Band bottom of a tetragonal array of quantum dots with space group P4₂/mcm

A particle in the infinite continuum has H = −∇²/(4π²) + V. The cell is spanned by perpendicular vectors of lengths 1, 1 and 1.5. With centres in fractional coordinates, V = −15 in balls of radius 0.17 centred at (0.35, 0.35, 0.35), (0.35, 0.35, 0.65), (0.35, 0.65, 0.15), (0.35, 0.65, 0.85), (0.65, 0.35, 0.15), (0.65, 0.35, 0.85), (0.65, 0.65, 0.35) and (0.65, 0.65, 0.65); and V = 0 elsewhere. Bound its least energy E₀.

Bounds are rounded outwards (lower ones down, upper ones up), and each term in a sum's upper bound is rounded up. Percentage widths come from the printed numbers.

The balls fill f = 8×(4π/3)×0.17³/1.5 ≈ 0.10976 of the cell. So ⟨V⟩ ≈ −1.6464, its variance is σ² ≈ 21.985, and −15 ≤ E₀ ≤ −1.64. Wave vectors are listed in the reciprocal basis, so exp(2πi G·r) is periodic for integers G = (h, j, l), and |G|² = h² + j² + (4/9)l². The ground state is periodic, and every wave but the constant has kinetic energy t = |G|² ≥ 4/9. Temple's bound fails, since 4/9 − 15 doesn't exceed ⟨V⟩. Capping all those t at 4/9 lowers H to 4/9 + V minus 4/9 times the projector on the constant. So E is a lower bound if 4/9 + V − E is positive, with harmonic mean at least 4/9. At E = −14.61 that mean is 1/(0.10976/(4/9 − 0.39) + 0.89024/(4/9 + 14.61)) ≈ 0.482.

The Fourier coefficients are V(G) = V f F S, where F = 3(sin x − x cos x)/x³ at x = 2π|G| × radius, and S is the mean of exp(−2πi G·r) over the centres. Let w sum |V(G)|² over a set of equivalent G, so that by Parseval the w total σ². Among the first shells, it vanishes for (0, 0, 1) and (1, 0, 1). Off the constant, H ≥ t − 15, so by the Schur complement any E below −131/9 with Σ w/(t − 15 − E) ≤ ⟨V⟩ − E is a lower bound. Try E = −14.56, with F and w calculated from unrounded values:

G | count | t | x | F | S | w | w/(t − 0.44) ≤
(1, 0, 0) | 4 | 1 | 1.07 | 0.890 | −0.588 | 2.9701 | 5.304
(0, 0, 2) | 2 | 16/9 | 1.42 | 0.811 | −0.309 | 0.3407 | 0.255
(1, 1, 0) | 4 | 2 | 1.51 | 0.790 | 0.345 | 0.8070 | 0.518
(1, 1, 1) | 8 | 22/9 | 1.67 | 0.747 | 0.385 | 1.7932 | 0.895
(1, 0, 2) | 8 | 25/9 | 1.78 | 0.717 | 0.182 | 0.3677 | 0.158
(1, 1, 2) | 8 | 34/9 | 2.08 | 0.630 | −0.107 | 0.09819 | 0.030

The remaining 15.61, or 71% of σ², has t ≥ 4 and adds at most 4.385. The total, 11.545, is under ⟨V⟩ − E ≥ 12.913, so E₀ ≥ −14.56, which beats −14.61.

In real space, cut out a ball of radius 0.212 around each dot, with a free (Neumann) wall, which can only lower the energy. These don't overlap, and H ≥ 0 between them. At E = −10.49 the radial solution sin(qr)/r has q ≈ 13.3435, no node, and u′/u ≈ −17.07 at r = 0.17. The outer solution, with decay rate 20.35 and no slope at the wall, has the lower value −17.08 there. Joined, they make a positive u with Hu ≥ Eu, so E₀ ≥ −10.49, which is better than −14.56.

Now keep all waves below t = Λ, and write [g] for a function's matrix in them. Schur's bound subtracts ([V²] − [V]²)/(Λ − 15 − E) from [V]. Capping the kinetic energy at Λ replaces [V] by [1/(Λ + V − E)]⁻¹ − Λ + E, since a positive g is at least [1/g]⁻¹. Either way, E is a lower bound if t plus that matrix has no eigenvalue below E.

waves | Λ | Ritz (upper) | Schur | capped | width/(⟨V⟩ − E₀) | time
1 | 4/9 | −1.64 | −16.08 | −14.61 | 163% | 3 ms
17 | 2 | −3.63 | −16.67 | −13.39 | 123% | 4 ms
45 | 4 | −5.32 | −16.13 | −12.24 | 87% | 8 ms
145 | 76/9 | −7.79 | −13.78 | −10.64 | 36% | 31 ms
375 | 16 | −9.40 | −10.69 | −10.06 | 8.3% | 0.2 s
1009 | 265/9 | −9.58 | −9.94 | −9.85 | 3.4% | 2.5 s

So −9.85 ≤ E₀ ≤ −9.58. The table's percentages take ⟨V⟩ − E₀ as 7.9336. From 145 waves on, the width falls about as Λ^−1.9. The Ritz state has kinetic energy 3.8, and 89% of its weight in the balls, which fill 11%.

Second-order perturbation theory has Σw/t ≈ 2.9701 + 0.1916 + 0.4035 + 0.7336 + 0.1324 + 0.0260, plus at most 3.903. Its energy, in [−10.01, −6.10], isn't placed on either side of E₀ by these bounds.

At other strengths:

V scaled by | ⟨V⟩ | capped, one wave | E₀ from 375 waves
−1 | 1.65 | 0.04 | [0.308, 0.341]
0.25 | −0.41 | −3.36 | [−1.095, −1.034]
1 | −1.65 | −14.61 | [−10.06, −9.40]
4 | −6.59 | −59.61 | [−54.2, −51.1]